Casimir inequalities for the spin-½ Heisenberg chain of bow ties

Each cell n ∈ ℤ has spins aₙ, bₙ, cₙ, dₙ and fₙ of length ½ (ħ = 1), and

H = Σₙ [4 (aₙ·cₙ + bₙ·cₙ + cₙ·dₙ + cₙ·fₙ) + aₙ·bₙ + dₙ·fₙ + dₙ·aₙ₊₁ + fₙ·bₙ₊₁].

Bound the ground-state energy per cell, e, in exact rationals by adding angular momenta.

Bounds and percentage ranges are rounded outwards (lower ends down, upper ends up), but a fraction's decimal after ≈ is rounded to the nearest. The gap and percentages come from the printed bounds.

Averaged over n, let x = ⟨aₙ·cₙ + bₙ·cₙ + cₙ·dₙ + cₙ·fₙ⟩/4, y = ⟨aₙ·bₙ + dₙ·fₙ⟩/2 and z = ⟨dₙ·aₙ₊₁ + fₙ·bₙ₊₁⟩/2, so that e = 16x + 2y + 2z. A block here is two groups of spins, with one coupling inside each and one between them. The pairs in a group of total length A add up to [A(A + 1) − Σs(s + 1)]/2, and groups of lengths A ≥ B have a scalar product in [−B(A + 1), AB]. A block's lowest level, averaged over its images under the lattice's symmetries, is a linear inequality on the means, and a linear program combines these.

Single bonds give x ≥ −3/4, y ≥ −3/4 and z ≥ −3/4, so e ≥ −12 − 3/2 − 3/2 = −15.

Blocks of three spins:
- c₁·(a₁ + b₁) ≥ −½×(1 + 1), so x ≥ −1/2 (the last optimum had −3/4).
- (a₁ + b₁ + c₁)² ≥ 3/4 (spin ½ or more) puts its three pairs' sum at or above (3/4 − 3×3/4)/2, so 2x + y ≥ −3/4 (was −9/4).
- d₁·(c₁ + a₂) ≥ −½×(1 + 1), so x + z ≥ −1 (was −3/2).
Then e = 10x + 2(2x + y) + 2(x + z) ≥ −5 − 3/2 − 2 = −17/2 = −8.5. An optimal point is x = −1/2, y = 1/4, z = −1/2.

Blocks of four spins:
- c₁·(a₁ + b₁ + d₁) ≥ −½×(3/2 + 1), so x ≥ −5/12 (was −1/2).
Then e = 10x + 2(2x + y) + 2(x + z) ≥ −25/6 − 3/2 − 2 = −23/3 ≈ −7.6667. An optimal point is x = −5/12, y = 1/12, z = −7/12.

Blocks of five spins:
- c₁·(a₁ + b₁ + d₁ + f₁) ≥ −½×(2 + 1), so x ≥ −3/8 (was −5/12).
Then e = 10x + 2(2x + y) + 2(x + z) ≥ −15/4 − 3/2 − 2 = −29/4 = −7.25. An optimal point is x = −3/8, y = 0, z = −5/8. Such blocks of six gain nothing in x, y and z alone.

Bring in the uncoupled p = ⟨aₙ·fₙ + bₙ·dₙ⟩/2 and q = ⟨aₙ·dₙ + bₙ·fₙ⟩/2, which must cancel in the end:
- With a₁ + b₁ + d₁ + f₁ of length 0, 1 or 2, 4 c₁·(a₁ + b₁ + d₁ + f₁) + a₁·b₁ + a₁·d₁ + a₁·f₁ + b₁·d₁ + b₁·f₁ + d₁·f₁ is at least 0 − 3/2 = −3/2, −4 − 1/2 = −9/2 or −6 + 3/2 = −9/2, so 8x + y + p + q ≥ −9/4.
- With a₁ + b₁ of length 0 or 1, −2 d₁·(a₁ + b₁) + a₁·b₁ is at least 0 − 3/4 = −3/4 or −1 + 1/4 = −3/4, so y − 2p − 2q ≥ −3/4.
Then e = (10/3)x + (4/3)(8x + y + p + q) + 2(x + z) + (2/3)(y − 2p − 2q) ≥ −5/4 − 3 − 2 − 1/2 = −27/4 = −6.75. An optimal point is x = −3/8, y = 1/4, z = −5/8, p = 1/4, q = 1/4.

All two-group blocks of up to six among seven consecutive spins (ordered a₁, b₁, c₁, d₁, f₁, a₂, …), with 12 unknowns, stay at −27/4. The uncoupled p and q were picked with hindsight, by trying subsets of the means in this program's certificate.

From above, take products of blocks in which two groups at full length are coupled to their least total spin. The projection theorem gives the moments, and a bond between blocks has their product. Periods of 1 and 2 cells were searched.
- Single spins, repeated every two cells: point a₁, b₁, d₁, f₁, c₂ up and c₁, a₂, b₂, d₂, f₂ down. Then x = −1/4, y = 1/4 and z = −1/4, so e ≤ −4.
- Pairs, repeated every two cells: couple a₁ with b₁ to a singlet, so that ⟨a₁·b₁⟩ = −3/4; likewise c₁ with f₁; likewise d₁ with a₂; likewise b₂ with c₂; likewise d₂ with f₂. Then x = (6×0 − 2×3/4)/8 = −3/16, y = (−2×3/4 + 2×0)/4 = −3/8 and z = (−3/4 + 3×0)/4 = −3/16, so e ≤ −33/8 = −4.125.
- Up to five spins, repeated every two cells: couple a₁ + b₁ + d₁ + f₁ (spin 2) with c₁ to total spin 3/2, pointing up, so that, for example, ⟨a₁·c₁⟩ = −3/8, ⟨aᶻ₁⟩ = 9/20 and ⟨cᶻ₁⟩ = −3/10; likewise a₂ + b₂ + d₂ + f₂ with c₂, pointing down. Then x = −3/8, y = 1/4 and z = −81/400, so e ≤ −1181/200 = −5.905.

Numerically, weighted clusters of 13 spins certify e ≥ −6.268 (1 s for the best cluster tried), and a matrix-product state of bond dimension 32 certifies e ≤ −6.197 (2 s). The gap between the rational bounds −27/4 and −1181/200 is 0.845, about 14% of |e| ≈ 6.197. By the numerical bounds, the rational lower bound's own error is 57 to 66% of that gap.

The matrix-product state has x = −0.3609, y = 0.2142, z = −0.4257, p = 0.2146 and q = 0.2146 (uncertified). Its excess over −27/4 is the sum of each inequality's slack times its multiplier:

inequality | slack | multiplier | product
x ≥ −3/8 | 0.0141 | 10/3 | 0.0470
8x + y + p + q ≥ −9/4 | 0.0062 | 4/3 | 0.0083
x + z ≥ −1 | 0.2134 | 2 | 0.4268
y − 2p − 2q ≥ −3/4 | 0.1058 | 2/3 | 0.0705

These products, from the rounded means, add up to 0.5526.

With coupling J on the y and z bonds, e = 16x + 2Jy + 2Jz. Keep to coupled pairs. Other blocks then matter too:
- d₁·(f₁ + a₂) ≥ −½×(1 + 1), so y + z ≥ −1.

J | optimal x, y, z | e ≥
0 to 8/3 | −3/8, 0, −5/8 | −6 − (5/4)J
8/3 to 16 | −1/4, −1/4, −3/4 | −4 − 2J